Two qubits with ZZ coupling, and one mode with tilted coupling

With Pauli matrices X, Y, Z and an untruncated oscillator a, in units of a's quantum,
H = 0.25Z₁ + 0.5Z₂ − 0.25Z₁Z₂ + a†a + (X₂ + 0.5Z₂)(a + a†).
Bound the ground energy E from below, by sums of squares and by constraints on the ground state's moments.

Bounds are rounded outwards (lower ones down, upper ones up). Gaps and percentages come from the printed numbers, unless stated otherwise.

H is real and commutes with Z₁. A Ritz state with up to 12 quanta gives E ≤ −1.93351, which is S ≈ 0.934 below the uncoupled level at −1.000. Dropping the square A†A with A = X₂ + 0.5Z₂ + a leaves −1.25 + 0.25Z₁ + 0.5Z₂ − 0.25Z₁Z₂, so E ≥ −2.2500, a gap of 0.34 S.

Any other squares A†A may be dropped too, if what remains acts on the qubits alone. Letting A combine a, a† and qubit operators of the same symmetry gives −1.9792, closing 86% of that gap. Further terms in A, the best pair first, with the runners-up in brackets:
X₂a and X₂a†: −1.9413, 98% closed (in their place, the pair with Z₁X₂a would reach about −1.9413 and that with Z₂a −1.9625).
iY₂a and iY₂a†: −1.9364, 99% closed (in their place, the pair with Z₂a would reach about −1.9364 and that with iZ₁Y₂a −1.9364).

Pruned and rounded, such a certificate is H = R + Σ Qᵢⱼvᵢ†vⱼ, with Q positive semidefinite and given by its lower triangle:
v = (1, X₂, iY₂, Z₂, a, a†, X₂a, X₂a†),
Q = [0.611; 0.111, 0.611; −0.301, −0.187, 0.186; 0.187, 0.301, −0.16, 0.186; −0.115, 0.385, −0.068, 0.182, 0.451; 0.115, 0.115, −0.068, 0.068, 0, 0.049; 0.385, −0.115, −0.182, 0.068, −0.049, 0, 0.451; 0.115, 0.115, −0.068, 0.068, 0, 0.049, 0, 0.049].
Expanding reproduces H's terms with oscillators, here up to adjoints:
X₂a: 0.385 + 0.115 + 0.385 + 0.115 = 1
Z₂a: 0.182 + 0.068 + 0.182 + 0.068 = 0.5
a†a: 0.451 + 0.049 + 0.451 + 0.049 = 1
a: −0.115 + 0.115 − 0.115 + 0.115 = 0
iY₂a: 0.068 − 0.068 + 0.068 − 0.068 = 0
X₂a†a: −2·0.049 + 2·0.049 = 0
What remains is R = −1.692 + 0.25Z₁ − 0.248Z₂ − 0.25Z₁Z₂, whose lowest eigenvalue gives E ≥ −1.944. This short version closes 97% of the first gap.

Allowing every A that is linear in the oscillator is the same as minimizing ⟨H⟩ over moments of degree 2 with all ⟨A†A⟩ ≥ 0, and gives −1.9364. An eigenstate also has ⟨[H, O]⟩ = 0, which that optimum violates. Of the most violated cases, these four gain most, with shares from unrounded bounds:
[H, Z₂a] = −0.5 − iY₂ − Z₂a − 2i(Y₂a² + Y₂a†a) has the mean 0.096. Imposed alone, it closes 37% of what is left.
[H, Z₁Z₂a] = −0.5Z₁ − iZ₁Y₂ − Z₁Z₂a − 2i(Z₁Y₂a² + Z₁Y₂a†a) has the mean −0.096. Imposed alone, it closes 37% of what is left.
[H, X₂a] = −1 + 0.5iY₂ − X₂a + iY₂a − 0.5iZ₁Y₂a + i(Y₂a² + Y₂a†a) has the mean −0.034. Imposed alone, it closes 11% of what is left.
[H, Z₁X₂a] = −Z₁ + 0.5iZ₁Y₂ − 0.5iY₂a − Z₁X₂a + iZ₁Y₂a + i(Z₁Y₂a² + Z₁Y₂a†a) has the mean 0.034. Imposed alone, it closes 11% of what is left.
A ground state has ⟨O†[H, O]⟩ ≥ 0 as well, since O cannot lower its energy. One case limits the fourth moment:
O = a²: ⟨2X₂a†²a + Z₂a†²a + 2a†²a²⟩ ≤ 0.

In the table O runs over the products whose commutator fits the degree, and ⟨Oᵢ†[H, Oⱼ]⟩ is a positive matrix. A row keeps the bound from a subset of its constraints if that came out higher.
constraints | moments | lower bound | gap/S | time
degree 2: squares | 27 | −1.9364 | 0.0031 | 20 ms
and [H, O] | 27 | −1.93410 | 6.3e-4 | 20 ms
and O†[H, O] | 27 | −1.93410 | 6.3e-4 | 40 ms
degree 4: squares alone | 65 | −1.9364 | 0.0031 | 40 ms
and O†[H, O] for O = a² | 65 | −1.93405 | 5.8e-4 | 30 ms
and [H, O] | 65 | −1.93370 | 2.0e-4 | 40 ms
and O†[H, O] | 65 | −1.93370* | 2.0e-4 | 0.1 s
*Proved, but the solver was too inaccurate to tell whether these constraints give more.
Squares of degree 4 alone gain nothing, as their quartic terms cannot cancel. The solver's residuals are bounded with the ground state's ‖aᵏψ‖ ≤ 1.5ᵏ, which follows from taking those powers for O. Maximizing ⟨H⟩ under the last row's constraints gives E ≤ −1.93280 with no trial state.

With ⟨H⟩ held below the Ritz bound, the sixth row encloses these moments of the equal mixture of ground states:
moment | first row's optimum (uncertified) | proved
⟨Z₁⟩ | −1.000 | [−1.0000, −0.9995]
⟨Z₂⟩ | −0.674 | [−0.6801, −0.6793]
⟨Z₁Z₂⟩ | 0.674 | [0.6793, 0.6801]
⟨X₂a⟩ | −0.814 | [−0.811, −0.809]
⟨Z₂a⟩ | −0.661 | [−0.672, −0.669]
⟨a²⟩ | 1.145 | [1.144, 1.147]
⟨a†a⟩ | 1.108 | [1.115, 1.119]